Four electrons on a sphere around a monopole

Four electrons move on a continuous sphere of radius R = 1.5 bohr, pierced evenly by one flux quantum (all Landau levels, no Zeeman term). In units of R and ħ²/mR², and with kinetic momenta π, H = Σ½πᵢ² + ΣV over six pairs, with V = 1.5/r along the chord r. E is the lowest level with S = 0, L = 0.

Bounds are rounded outwards (lower ones down, upper ones up); a tiny safety margin can shift even round values. Gaps come from the printed numbers.

Shells l = 1/2, 3/2, 5/2, 7/2, … have energies 0.25, 1.75, 4.25, 7.75, … This symmetry first occurs in the configuration (1/2)⁴, and has 1, 2, 1, 1, 1, 2, 2, … multiplets at kinetic energies 1, 4, 5.5, 6.5, 7, 8, 9, … So r ≤ 2 gives E ≥ 1 + 6 × 0.75 = 5.5.

In Legendre polynomials 1/r = ΣPₖ and r = 4/3 − (4/5)P₁ − (4/21)P₂ − … By exchange symmetry and angular momentum J, that state and the first of some other symmetries have these numbers of pairs.
pair | J | ⟨1/r⟩ = ⟨P₀⟩ + ⟨P₁⟩ + … | ⟨r⟩ | S = 0, L = 0 | S = 1, L = 1 | S = 0, L = 1 | S = 1, L = 2
(1/2)², antisymmetric | 0 | 1 − 1/3 = 2/3 | 8/5 | 3 | 3/2 | 3/2 | 3/2
(1/2)², symmetric | 1 | 1 + 1/9 = 10/9 | 56/45 | 3 | 3/2 | 3/2 | 3/2
(1/2)(3/2), antisymmetric | 1 | 1 + 0 − 1/5 = 4/5 | 48/35 | 0 | 5/4 | 3/2 | 3/4
(1/2)(3/2), antisymmetric | 2 | 1 − 4/15 − 1/25 = 52/75 | 272/175 | 0 | 5/4 | 0 | 7/4
(1/2)(3/2), symmetric | 1 | 1 − 2/9 + 1/5 = 44/45 | 464/315 | 0 | 1/2 | 1/4 | 0
(1/2)(3/2), symmetric | 2 | 1 + 2/5 + 1/25 = 36/25 | 176/175 | 0 | 0 | 5/4 | 1/2
For S = 0, L = 0, first order is 1 + 1.5 × (2.00000 + 3.33333), so E ≤ 9.001. Bazley's V ≥ Π(ΠV⁻¹Π)⁻¹Π, with Π projecting on this configuration, puts 1/⟨r⟩ for ⟨1/r⟩, giving 1 + 1.5 × (1.87500 + 2.41071) ≈ 7.429, but the untouched levels start at 4, so only that much is proved.

Projecting V + c on all products under a kinetic cut leaves the others above cut − 6c. For example 1/(V + 2.3) ≈ 0.281 − 0.0737P₁ − 0.0439P₂ − 0.0291P₃ − … Against Rayleigh–Ritz there, relative to the Coulomb shift 7.33:
cut | multiplets | c | lower | upper | gap | time
8 | 6 | 0 | 8.000 | 8.448 | 6.1% | 90 ms
12 | 14 | 0.6 | 8.159 | 8.377 | 3.0% | 0.27 s
16.5 | 31 | 1.3 | 8.213 | 8.340 | 1.7% | 0.53 s
22.5 | 64 | 2.3 | 8.233 | 8.332 | 1.4% | 6.6 s (with set-up for all rows)
At the last cut c = 0 would give 8.204. Altogether 8.233 ≤ E ≤ 8.332. In the trial state's main configurations, the projected (and trial) state has weight 0.911 (0.889) in (1/2)⁴, 0.069 (0.083) in (1/2)²(3/2)², 0.012 (0.016) in (1/2)²(3/2)(5/2), 0.003 (0.005) in (1/2)²(5/2)² and 0.002 (0.002) in (1/2)(3/2)²(5/2), and its pairs average P₁ ≈ −0.178 (−0.182), P₂ ≈ −0.039 (−0.046) and P₃ ≈ −0.005 (−0.008).

The same method encloses those other symmetries' lowest levels.
symmetry | first in | first order | lowest level | against E
S = 1, L = 1 | (1/2)³(3/2) | 2.5 + 1.5 × (1.00000 + 1.66667 + 1.00000 + 0.86667 + 0.48889) ≈ 10.033 | [9.403, 9.492] | 1.071 to 1.259 above
S = 0, L = 1 | (1/2)³(3/2) | 2.5 + 1.5 × (1.00000 + 1.66667 + 1.20000 + 0.24444 + 1.80000) ≈ 11.367 | [10.34, 10.56] | 2.008 to 2.327 above
S = 1, L = 2 | (1/2)³(3/2) | 2.5 + 1.5 × (1.00000 + 1.66667 + 0.60000 + 1.21333 + 0.72000) ≈ 10.300 | [9.58, 9.70] | 1.248 to 1.467 above